A sum of squares for three coupled anharmonic coordinates

(a) A particle in three dimensions has H = −∇² + V with V = 9x²y² + y⁴/4 + 9z⁴ + 9x² − 2yz (ħ²/2m = 1). E₀ is its lowest energy. Enclose E₀ between a sum of squares and a Gaussian.
(b) As in (a), with V = 9x²y² + 2y⁴ + 9z⁴ + 9x² − 2yz.
(c) As in (a), with V = 9x²y² + 4y⁴ + 9z⁴ + 9x² − 2yz.

Bounds are rounded outwards (lower ones down, upper ones up). Gaps and percentages come from the rounded numbers as printed.

(a) For any real vector field W, H = ΣAᵢ†Aᵢ + U with Aᵢ = ∂ᵢ + Wᵢ and U = V + div W − |W|². So E₀ ≥ min U.

W = (x, y, z) has div W = 3 and |W|² = x² + y² + z², so
  U = 9x²y² + y⁴/4 + 9z⁴ + 8x² − y² − 2yz − z² + 3
    = (1/4)(y² − 2z² − 2)² + 8(z² − 1/4)² + 9x²y² + (yz − 1)² + 8x² + z² + 1/2
and E₀ ≥ 1/2 = 0.5.

W = (3x, y/2, 3z/2) has div W = 5 and |W|² = 9x² + y²/4 + 9z²/4, so
  U = 9x²y² + y⁴/4 + 9z⁴ − y²/4 − 2yz − 9z²/4 + 5
    = (1/4)(y² − 4z² − 1/2)² + 5(z² − 13/40)² + 9x²y² + 2(yz − 1/2)² + 1251/320
and E₀ ≥ 1251/320 > 3.90.

W = (3x, 2y/3 − z/3, 2z − y/3) has div W = 17/3 and |W|² = 9x² + 5y²/9 − 16yz/9 + 37z²/9, so
  U = 9x²y² + y⁴/4 + 9z⁴ − 5y²/9 − 2yz/9 − 37z²/9 + 17/3
    = (1/4)(y² − z² − 10/9)² + (35/4)(z² − 4/15)² + 9x²y² + (1/2)(yz − 2/9)² + 212/45
and E₀ ≥ 212/45 > 4.71.

Upper bound. Let ψ² be Gaussian with covariance C = [[α, 0, 0], [0, β, κ], [0, κ, δ]] and mean 0, so that its kinetic energy is tr C⁻¹/4. Here ⟨V⟩ = 9αβ + 3β²/4 + 27δ² + 9α − 2κ. With α = 1/6, β = 1/3, δ = 1/6 and κ = 1/60, E₀ ≤ (3/2 + 150/199 + 300/199) + (1/2 + 1/12 + 3/4 + 3/2 − 1/30) = 13057/1990 < 6.57.

So 4.71 ≤ E₀ ≤ 6.57, a gap of 28% of the zero-point energy (6.76). Numerically (uncertified) E₀ ≈ 6.424. On the same scale the lower bounds 0.50, 3.90 and 4.71 miss it by 88%, 37% and 25%, and the upper by 2.2%.

(b) W = (3x/2, 3y/2, 3z/2) has div W = 9/2 and |W|² = 9x²/4 + 9y²/4 + 9z²/4, so
  U = 9x²y² + 2y⁴ + 9z⁴ + 27x²/4 − 9y²/4 − 2yz − 9z²/4 + 9/2
    = 2(y² − z²/4 − 11/16)² + (71/8)(z² − 63/284)² + 9x²y² + (yz − 1/2)² + 27x²/4 + (1/2)(y − z)² + z²/2 + 1629/568
and E₀ ≥ 1629/568 > 2.86.

W = (3x, y, 2z) has div W = 6 and |W|² = 9x² + y² + 4z², so
  U = 9x²y² + 2y⁴ + 9z⁴ − y² − 2yz − 4z² + 6
    = 2(y² − z²/4 − 1/2)² + (71/8)(z² − 22/71)² + 9x²y² + y²z² + (y − z)² + 330/71
and E₀ ≥ 330/71 > 4.64.

W = (3x, y − z/3, 2z − y/3) has div W = 6 and |W|² = 9x² + 10y²/9 − 2yz + 37z²/9, so
  U = 9x²y² + 2y⁴ + 9z⁴ − 10y²/9 − 37z²/9 + 6
    = 2(y² − 5/18)² + 9(z² − 37/162)² + 9x²y² + 15677/2916
and E₀ ≥ 15677/2916 > 5.37.

Upper bound. Here ⟨V⟩ = 9αβ + 6β² + 27δ² + 9α − 2κ. With α = 1/6, β = 1/4, δ = 1/6 and κ = 1/60, E₀ ≤ (3/2 + 150/149 + 225/149) + (3/8 + 3/8 + 3/4 + 3/2 − 1/30) = 15608/2235 < 6.99.

So 5.37 ≤ E₀ ≤ 6.99, a gap of 23% of the zero-point energy (7.00). Numerically (uncertified) E₀ ≈ 6.885. On the same scale the lower bounds 2.86, 4.64 and 5.37 miss it by 58%, 32% and 22%, and the upper by 1.5%.

(c) W = (2x, 2y, 2z) has div W = 6 and |W|² = 4x² + 4y² + 4z², so
  U = 9x²y² + 4y⁴ + 9z⁴ + 5x² − 4y² − 2yz − 4z² + 6
    = 4(y² − z²/8 − 5/8)² + (143/16)(z² − 45/143)² + 9x²y² + y²z² + 5x² + (y − z)² + 508/143
and E₀ ≥ 508/143 > 3.55.

W = (3x, y, 2z) has div W = 6 and |W|² = 9x² + y² + 4z², so
  U = 9x²y² + 4y⁴ + 9z⁴ − y² − 2yz − 4z² + 6
    = 4(y² − 1/4)² + 9(z² − 5/18)² + 9x²y² + (y − z)² + 91/18
and E₀ ≥ 91/18 > 5.05.

W = (3x, 3y/2 − z/4, 2z − y/4) has div W = 13/2 and |W|² = 9x² + 37y²/16 − 7yz/4 + 65z²/16, so
  U = 9x²y² + 4y⁴ + 9z⁴ − 37y²/16 − yz/4 − 65z²/16 + 13/2
    = 4(y² − z²/16 − 37/128)² + (575/64)(z² − 241/920)² + 9x²y² + (1/2)(yz − 1/4)² + z²/2 + 16245/2944
and E₀ ≥ 16245/2944 > 5.51.

Upper bound. Here ⟨V⟩ = 9αβ + 12β² + 27δ² + 9α − 2κ. With α = 3/20, β = 1/5, δ = 3/20 and κ = 3/250, E₀ ≤ (5/3 + 3125/2488 + 3125/1866) + (27/100 + 12/25 + 243/400 + 27/20 − 3/125) < 7.29.

So 5.51 ≤ E₀ ≤ 7.29, a gap of 25% of the zero-point energy (7.26). Numerically (uncertified) E₀ ≈ 7.174. On the same scale the lower bounds 3.55, 5.05 and 5.51 miss it by 50%, 29% and 23%, and the upper by 1.6%.